Lehmann's bounds on two ¹A₁ levels of BeH₃⁵⁺ (square, R = 1.25 bohr)

Two electrons move in the continuum around fixed nuclei: Be, H(1), H(2) and H(3) go round a square of side R, where R = 1.25. In atomic units Ĥ = h₁ + h₂ + 1/r₁₂, with h = −∇²/2 − 4/r_Be − 1/r_H(1) − 1/r_H(2) − 1/r_H(3). Energies omit the nuclear repulsion, 2·1/1.25 + 2·4/1.25 + 1/1.768 + 4/1.768 ≈ 10.828. The point group is C2v, with Be at (0, 0, 0.51), H(1) at (0, 0.88, −0.38), H(2) at (0, 0, −1.26) and H(3) at (0, −0.88, −0.38). In the sector ¹A₁ (totally symmetric), the levels are E₀ ≤ E₁ ≤ …, with each multiplet counted once. Enclose the lowest few together.

Energy bounds are rounded outwards (lower ones and ρ down, upper ones up), and certified gaps are rounded up. The height above E₀ and its percentage come from the printed bounds.

The states of h below −1.95 are counted by the eigenvalues above 1 of its Birman–Schwinger kernel. Expanding that in 1540 Sturmians, with a bound on the rest, shows that eigenvalue number 14 is at most 0.969, so there are only 13: 6×a₁ + 3×b₂ + 3×b₁ + a₂. Gaussian orbitals |i⟩ approximate those, and 4×a₁ + 2×b₂ + 2×b₁ more, marked °, allow for correlation. Bounds on their residuals prove h ≥ Σ eᵢ|i⟩⟨i| − 1.95(1 − P), where P projects on all 21. These are the main ones used below, with their radius about the centre of charge, their mean inverse distance from each kind of centre (which shows where they sit) and their e:

orbital | √⟨r²⟩ | ⟨1/r_Be⟩ | ⟨1/r_H(1)⟩ | ⟨1/r_H(2)⟩ | e
1a₁ | 0.650 | 3.99 | 0.81 | 0.57 | −10.182
2a₁ | 1.06 | 1.05 | 1.09 | 1.06 | −4.954
3a₁ | 1.6 | 1.10 | 0.59 | 0.44 | −3.496
4a₁ | 1.6 | 0.77 | 0.75 | 1.28 | −3.073
5a₁ | 1.9 | 0.68 | 0.70 | 0.55 | −2.462
6a₁ | 2.2 | 0.58 | 0.54 | 0.53 | −2.309
7a₁° | 1.5 | 2.00 | 0.68 | 0.62 | −1.617

Without repulsion a configuration has its bare energy, the sum of its e. A state with an electron outside P is only known to lie above −10.182 − 1.95 = −12.132, a ceiling on every bound from these orbitals. Bazley's projection restores part of the repulsion: by Cauchy–Schwarz, 1/r₁₂ is at least the operator that is (Q r₁₂ Q)⁻¹ on a set Q of configurations and 0 elsewhere, so that replacement lowers every level.

Alone in Q, a configuration is lifted by 1/⟨r₁₂⟩, which is less than its true ⟨1/r₁₂⟩, while the others stay at their bare energies. The lowest few are:

sector | configuration | bare | ⟨r₁₂⟩ | bare + 1/⟨r₁₂⟩ | ⟨1/r₁₂⟩
¹A₁ | (1a₁)² | −10.182 − 10.182 = −20.364 | 0.5496 | −18.54 | 2.49
¹A₁ | 1a₁ 2a₁ | −10.182 − 4.954 = −15.136 | 1.277 | −14.35 | 1.05
¹A₁ | 1a₁ 3a₁ | −10.182 − 3.496 = −13.678 | 1.306 | −12.91 | 1.06
¹A₁ | 1a₁ 4a₁ | −10.182 − 3.073 = −13.255 | 1.780 | −12.69 | 0.774
¹A₁ | 1a₁ 5a₁ | −10.182 − 2.462 = −12.644 | 1.863 | −12.11 | 0.671
¹A₁ | 1a₁ 6a₁ | −10.182 − 2.309 = −12.491 | 2.165 | −12.03 | 0.572
¹A₁ | 1a₁ 7a₁° | −10.182 − 1.617 = −11.799 | 1.161 | −10.94 | 1.69

That projection supplies a ρ ≤ Eₙ. Take the lowest n Ritz functions ψ of K correlated Gaussians, with upper bounds λ and residuals r = (Ĥ − λ)ψ. If their matrix of (Ĥ − x)(Ĥ − ρ) has k negative eigenvalues, then at least k levels lie between x and ρ, so Eₙ₋ₖ > x. That is Lehmann's bound. Even with half its kinetic energy, h is certified to stay above −19.8. So with T the electrons' kinetic energy and any s > 0, Ĥ + c ≥ (T + s)/2 for c = 39.6 + s/2. Dividing the product by Ĥ + c gives a weighted bound, in which (ρ + c)μ takes the place of ‖r‖² when x is near λ, for a certified μ ≥ 2⟨r|(T + s)⁻¹|r⟩. For comparison, "one by one" estimates the gap from applying that to single functions from the top down, each taking as its ρ the better of the result for the level above and Bazley's bound on it.

¹A₁ has 10·11/2 (a₁⊗a₁) + 5·6/2 (b₂⊗b₂) + 5·6/2 (b₁⊗b₁) + 1·2/2 (a₂⊗a₂) = 86 configurations. With Q made from the lowest orbitals:

orbitals | size of Q | E₀ ≥ | E₁ ≥ | E₂ ≥
1 | 1 | −18.545 | −15.136 | −13.678
2 | 3 | −18.513 | −14.328 | −13.678
3 | 4 | −18.511 | −14.325 | −13.678
4 | 5 | −18.508 | −14.323 | −13.678
6 | 12 | −18.467 | −14.291 | −12.886
9 | 21 | −18.459 | −14.281 | −12.882
13 | 34 | −18.453 | −14.274 | −12.879
17 | 57 | −18.394 | −14.254 | −12.821
21 | 86 | −18.251 | −14.208 | −12.791

Take n = 2, ρ = −12.791, s = 10 and c = 44.6. In brackets is each Ritz value's gap to its weighted lower bound, with both rounded outwards:

K | λ₀ | λ₁ | seconds
8 | −17.987 (0.717) | −14.012 (4.396) | 0.7
16 | −18.017 (0.171) | −14.128 (1.255) | 1.3
32 | −18.026 (0.041) | −14.156 (0.275) | 2.6
64 | −18.0288 (0.0043) | −14.161 (0.038) | 8.2
128 | −18.02913 (0.00049) | −14.1626 (0.0042) | 29
256 | −18.029158 (0.000074) | −14.16266 (0.00048) | 96

At K = 256, the certified gaps compare with the estimates from the matrix's diagonal alone:

level | ‖r‖²/(ρ − λ) | unweighted gap | μ(ρ + c)/(ρ − λ) | weighted gap | one by one
E₀ | 1.71/5.238158 ≈ 0.33 | 0.34 | 1.20×10⁻⁵·31.809/5.238158 ≈ 7.3×10⁻⁵ | 0.000074 | 9.4×10⁻⁵
E₁ | 1.21/1.37166 ≈ 0.88 | 0.88 | 2.01×10⁻⁵·31.809/1.37166 ≈ 0.00047 | 0.00048 | 0.00047

level | leading configurations (uncertified) | best enclosure | height above E₀
E₀ | (1a₁)² 98% | [−18.029232, −18.029158] | —
E₁ | 1a₁ 2a₁ 95% | [−14.16314, −14.16266] | [3.866018, 3.866572] (±0.0072%)